Anticommuting sets for the Majorana–Hubbard model on an infinite stub chain

The γᵢ are Hermitian, with γᵢγⱼ + γⱼγᵢ = 2δᵢⱼ, and both fermion parities are allowed. A string is a Hermitian product such as iγ₁γ₂, and squares to 1. H is the sum of h over all shifts of the site numbers by multiples of 3. Enclose the ground-state energy per cell, e₀, for
  (a) h = iγ₁γ₂ + iγ₁γ₃ + iγ₃γ₄ + γ₁γ₂γ₃γ₄ + 3γ₁γ₃γ₄γ₅ + 3γ₃γ₄γ₆γ₇
  (b) h = 3iγ₁γ₂ + iγ₁γ₃ − 2iγ₃γ₄ + γ₁γ₃γ₄γ₅
  (c) h = iγ₁γ₂ + iγ₁γ₃ + iγ₃γ₄ + 2γ₁γ₂γ₃γ₄ + 2γ₁γ₃γ₄γ₆

Bounds are rounded outwards (lower ones down, upper ones up). Percentages come from the rounded numbers as printed.

(a) Giving each term its own lowest eigenvalue, e₀ ≥ −10. After averaging the state over shifts, a string and its shifts have the same mean. These terms anticommute:
  iγ₁γ₂ with iγ₁γ₃, γ₁γ₃γ₄γ₅
  iγ₁γ₃ with iγ₃γ₄, γ₃γ₄γ₆γ₇
  iγ₃γ₄ with iγ₄γ₅, iγ₄γ₆, γ₄γ₅γ₆γ₇, γ₄γ₆γ₇γ₈
  γ₁γ₂γ₃γ₄ with γ₁γ₃γ₄γ₅, iγ₄γ₅, iγ₄γ₆, γ₄γ₅γ₆γ₇, γ₄γ₆γ₇γ₈
  γ₁γ₃γ₄γ₅ with iγ₄γ₆, γ₄γ₆γ₇γ₈
  γ₃γ₄γ₆γ₇ with iγ₄γ₅, γ₄γ₅γ₆γ₇, γ₄γ₆γ₇γ₈, iγ₇γ₈, iγ₇γ₉, γ₇γ₈γ₉γ₁₀, γ₇γ₉γ₁₀γ₁₁
A sum Σ aP of mutually anticommuting strings squares to Σ a², so it is at least −√(Σ a²). Splitting the terms into such groups,
  iγ₁γ₃ + iγ₃γ₄ ≥ −√(1 + 1) = −√2
  3γ₃γ₄γ₆γ₇ + γ₄γ₅γ₆γ₇ + iγ₇γ₈ + 3γ₇γ₉γ₁₀γ₁₁ ≥ −√(9 + 1 + 1 + 9) = −2√5
and e₀ ≥ −√2 − 2√5 ≥ −5.8864.

Putting a = ⟨P⟩ gives Σ⟨P⟩² ≤ 1 on any such set. These inequalities can be added with weights, even where the sets overlap. The weighted sets
  2 × {iγ₃γ₄, iγ₄γ₅, iγ₄γ₆}
  1 × {γ₃γ₄γ₆γ₇, γ₄γ₅γ₆γ₇, γ₄γ₆γ₇γ₈, iγ₇γ₉}
  1 × {γ₃γ₄γ₆γ₇, γ₄γ₅γ₆γ₇, iγ₇γ₈, γ₇γ₉γ₁₀γ₁₁}
  4 × {γ₃γ₄γ₆γ₇, γ₄γ₅γ₆γ₇, γ₄γ₆γ₇γ₈, γ₇γ₉γ₁₀γ₁₁}
add up to 3⟨iγ₁γ₂⟩² + 3⟨iγ₁γ₃⟩² + 2⟨iγ₃γ₄⟩² + 6⟨γ₁γ₂γ₃γ₄⟩² + 10⟨γ₁γ₃γ₄γ₅⟩² + 6⟨γ₃γ₄γ₆γ₇⟩² ≤ 8. By Cauchy–Schwarz, with each squared coupling divided by its coefficient in that sum,
  ⟨h⟩² ≤ 8·(1/3 + 1/3 + 1/2 + 1/6 + 9/10 + 9/6) = 448/15,
so e₀ ≥ −5.4651.

For an upper bound, start from the uniform mixture with iγ₃γ₄ = −1, repeated every three sites. With c = cos θ and s = sin θ, U = exp(iθG/2) has U†PU = cP + i·sPG if P anticommutes with G. Apply U, with all its repeats, for
  G = iγ₃γ₅, c₁ = 24/25, s₁ = −7/25
Only products of the fixed strings have nonzero means in the starting state, so ⟨iγ₁γ₂⟩ = s₁ = −7/25, ⟨iγ₁γ₃⟩ = ⟨γ₁γ₃γ₄γ₅⟩ = 0, ⟨iγ₃γ₄⟩ = −c₁ = −24/25, ⟨γ₁γ₂γ₃γ₄⟩ = c₁s₁ = −168/625, ⟨γ₃γ₄γ₆γ₇⟩ = −c₁² = −576/625. This gives ⟨h⟩ = −7/25 − 24/25 − 168/625 + 3·(−576/625) = −4.2736.

Hence −5.4651 ≤ e₀ ≤ −4.2736, a gap of 28% of the trial energy's depth below the spectrum's mean (at 0). A ring of 18 sites gives −5.022 (uncertified).

(b) Term by term, e₀ ≥ −7. These terms anticommute:
  iγ₁γ₂ with iγ₁γ₃, γ₁γ₃γ₄γ₅
  iγ₁γ₃ with iγ₃γ₄
  iγ₃γ₄ with iγ₄γ₅, iγ₄γ₆, γ₄γ₆γ₇γ₈
  γ₁γ₃γ₄γ₅ with iγ₄γ₆, γ₄γ₆γ₇γ₈
Grouping the terms,
  −2iγ₃γ₄ + 3iγ₄γ₅ + γ₄γ₆γ₇γ₈ ≥ −√(4 + 9 + 1) = −√14
  iγ₁γ₃ ≥ −1
and e₀ ≥ −1 − √14 ≥ −4.7417.

The weighted sets
  1 × {iγ₃γ₄, iγ₄γ₅, iγ₄γ₆}
  1 × {iγ₃γ₄, iγ₄γ₅, γ₄γ₆γ₇γ₈}
add up to 2⟨iγ₁γ₂⟩² + ⟨iγ₁γ₃⟩² + 2⟨iγ₃γ₄⟩² + ⟨γ₁γ₃γ₄γ₅⟩² ≤ 2. By Cauchy–Schwarz,
  ⟨h⟩² ≤ 2·(9/2 + 1 + 4/2 + 1) = 17,
so e₀ ≥ −√17 ≥ −4.1232.

For an upper bound, start from the uniform mixture with iγ₁γ₂ = −1, repeated every three sites. Apply U, with all its repeats, in turn for
  G = iγ₃γ₅, c₁ = 4/5, s₁ = −3/5
  G = iγ₂γ₃, c₂ = 12/13, s₂ = 5/13
Then ⟨iγ₁γ₂⟩ = −c₁c₂ = −48/65, ⟨iγ₁γ₃⟩ = −c₁s₂ = −4/13, ⟨iγ₃γ₄⟩ = −s₁c₂ = 36/65, ⟨γ₁γ₃γ₄γ₅⟩ = −c₁²c₂s₂ = −192/845. This gives ⟨h⟩ = 3·(−48/65) − 4/13 − 2·(36/65) − 192/845 = −652/169 ≤ −3.8579.

Hence −4.1232 ≤ e₀ ≤ −3.8579, a gap of 6.9% of the trial energy's depth below the spectrum's mean (at 0). A ring of 18 sites gives −4.036.

(c) Term by term, e₀ ≥ −7. These terms anticommute:
  iγ₁γ₂ with iγ₁γ₃, γ₁γ₃γ₄γ₆
  iγ₁γ₃ with iγ₃γ₄
  iγ₃γ₄ with iγ₄γ₅, iγ₄γ₆, γ₄γ₅γ₆γ₇, γ₄γ₆γ₇γ₉
  γ₁γ₂γ₃γ₄ with γ₁γ₃γ₄γ₆, iγ₄γ₅, iγ₄γ₆, γ₄γ₅γ₆γ₇, γ₄γ₆γ₇γ₉
  γ₁γ₃γ₄γ₆ with iγ₄γ₅, iγ₆γ₇
Grouping the terms,
  iγ₁γ₂ + iγ₁γ₃ ≥ −√(1 + 1) = −√2
  iγ₃γ₄ + 2γ₄γ₅γ₆γ₇ + 2γ₄γ₆γ₇γ₉ ≥ −√(1 + 4 + 4) = −3
and e₀ ≥ −3 − √2 ≥ −4.4143.

The weighted sets
  2 × {iγ₃γ₄, iγ₄γ₅, iγ₄γ₆}
  1 × {γ₁γ₂γ₃γ₄, γ₁γ₃γ₄γ₆, iγ₄γ₅}
  1 × {iγ₃γ₄, γ₄γ₅γ₆γ₇, γ₄γ₆γ₇γ₉}
  2 × {γ₁γ₂γ₃γ₄, γ₄γ₅γ₆γ₇, γ₄γ₆γ₇γ₉}
add up to 3⟨iγ₁γ₂⟩² + 2⟨iγ₁γ₃⟩² + 3⟨iγ₃γ₄⟩² + 6⟨γ₁γ₂γ₃γ₄⟩² + 4⟨γ₁γ₃γ₄γ₆⟩² ≤ 6. By Cauchy–Schwarz,
  ⟨h⟩² ≤ 6·(1/3 + 1/2 + 1/3 + 4/6 + 4/4) = 17,
so e₀ ≥ −√17 ≥ −4.1232.

For an upper bound, start from the uniform mixture with iγ₄γ₆ = γ₄γ₅γ₆γ₇ = −1, repeated every six sites. Apply U, with all its repeats, in turn for
  G = iγ₅γ₉, c₁ = 3/5, s₁ = 4/5
  G = γ₁γ₂γ₃γ₆, c₂ = 24/25, s₂ = 7/25
  G = iγ₅γ₆, c₃ = 12/13, s₃ = −5/13
Then ⟨iγ₁γ₂⟩ = ⟨iγ₃γ₄⟩ = 0, ⟨iγ₁γ₃⟩ = −s₁ = −4/5, ⟨γ₁γ₂γ₃γ₄⟩ = −s₂ = −7/25, ⟨γ₁γ₃γ₄γ₆⟩ = ⟨γ₄γ₆γ₇γ₉⟩ = −s₁c₂c₃ = −1152/1625, ⟨iγ₄γ₅⟩ = c₂s₃ = −24/65, ⟨iγ₄γ₆⟩ = −c₂c₃ = −288/325, ⟨iγ₆γ₇⟩ = c₁c₂s₃ = −72/325, ⟨γ₄γ₅γ₆γ₇⟩ = −c₁c₂² = −1728/3125. The terms of h and of its shift by 3 give e₀ ≤ [−4/5 + 2·(−7/25) + 2·(−1152/1625) − 24/65 − 288/325 − 72/325 + 2·(−1728/3125) + 2·(−1152/1625)]/2 ≤ −3.3892.

Hence −4.1232 ≤ e₀ ≤ −3.3892, a gap of 22% of the trial energy's depth below the spectrum's mean (at 0). A ring of 18 sites gives −3.650.